Casimir bounds for Mn₅Cu₂ as a 7-site fragment of the body-centred cubic lattice

Sites 1, 2, 5, 6, 7 are Mn²⁺ (s = 5/2); sites 3, 4 are Cu²⁺ (s = 1/2). H = Σ J Sᵢ·Sⱼ over 8 bonds (model values, cm⁻¹):
J = 20 on 3–6, 4–6
J = 10 on 2–3, 2–4, 3–5, 4–5
J = 6 on 1–2, 5–7
Bound E₀, the lowest of its 31,104 energies, by splitting H into solvable pieces.

Bounds are rounded outwards (lower ones down, upper ones up). Gaps, the slack and its shares come from the printed numbers.

If H is a sum of pieces, E₀ is at least the sum of their lowest eigenvalues. S(A) sums the spins on the sites A, so S(A)² = Σ s(s+1) + 2Σ Sᵢ·Sⱼ. Two such spins of sizes a and b, coupled to c (written a ⊗ b → c), have S(A)·S(B) = [c(c+1) − a(a+1) − b(b+1)]/2. Images are under the 4 symmetries generated by (3 4) and (1 7)(2 5).

Minimizing each bond, E₀ ≥ −2×6×(5/2)×(5/2 + 1) − 4×10×(1/2)×(5/2 + 1) − 2×20×(1/2)×(5/2 + 1) = −245. That would need S₂·S(1,3,4) = −8.75 − 2×1.75 = −12.25, below its minimum −11.25.

A star is a site with some of its neighbours. A linear program shares the couplings among stars:
  10 S₃·S(2,6) ≥ −10×(1/2)×(5 + 1) = −30; likewise S₃·S(5,6), S₄·S(2,6) and S₄·S(5,6)
  6 S₁·S₂ ≥ −6×(5/2)×(5/2 + 1) = −52.5; likewise S₅·S₇
Pairs in several pieces get their full J: 2×10 = 20 on 3–6 (and pairs equivalent by symmetry). So E₀ ≥ −4×30 − 2×52.5 = −225. Bicliques such as S(3,4)·S(2,5,6) gain nothing.

Any state's mean energy bounds E₀ from above. A collinear state with 2, 5, 6 down satisfies every bond and gives −2×37.5 − 2×25 − 4×12.5 = −175. In a coupled state Sᵢ acts as gᵢS(A) (projection theorem), with g = 1 at first. Joining A to B adds the energy K times the product S(A)·S(B), where K = Σ J gᵢgⱼ over the bonds between them:
  Align S(1,3,4,7) to 6: g = 1/12 for s = 1/2 and 5/12 for s = 5/2.
  Align S(2,5,6) to 15/2: g = 1/3.
  S(1,3,4,7) with S(2,5,6), 6 ⊗ 15/2 → 3/2: product (3.75 − 42 − 63.75)/2 = −51, K = 2×6×(1/3)×(5/12) + 4×10×(1/12)×(1/3) + 2×20×(1/12)×(1/3) = 35/9, energy −595/3.
So E₀ ≤ −595/3, with S = 3/2.

method | certified E₀ | relative gap to −209.42
8 bonds | ≥ −245.00 | 17%
+ 17 stars | ≥ −225.00 | 7.4%
+ 4 bicliques | ≥ −225.00 | 7.4%
+ mixtures of S(A)², S(B)², S(A)·S(B) (0.1 s) | ≥ −225.00 | 7.4%
SDP, ⟨O†O⟩ ≥ 0 for O linear in the spins (10 moments, <0.1 s) | ≥ −309.94 | 48%
SDP, O quadratic (82 moments, <0.1 s) | ≥ −210.06 | 0.31%
collinear | ≤ −175.00 | 16%
coupled | ≤ −198.33 | 5.3%
diagonalization (blocks ≤ 466, 0.3 s) | −209.43 to −209.42 | 0

Uncertified ⟨Sᵢ·Sⱼ⟩, averaged over images, in the ground state (coupled state in brackets): −8.16 (−7.08) on 1–2, −1.21 (−1.42) on 2–3, −1.58 (−1.42) on 3–6. The last split's slack, −209.42 + 225 = 15.58, divides among its pieces by how far their means in that state (from unrounded correlations) exceed their minima:
piece | mean | minimum | share with images
10 S₃·S(2,6) | −27.86 | −30 | 55%
6 S₁·S₂ | −48.98 | −52.5 | 45%

Diagonalization finds S = 3/2 for the ground state. It puts other total spins, led by 5/2, above −204.40, so at least 5.02 cm⁻¹ higher.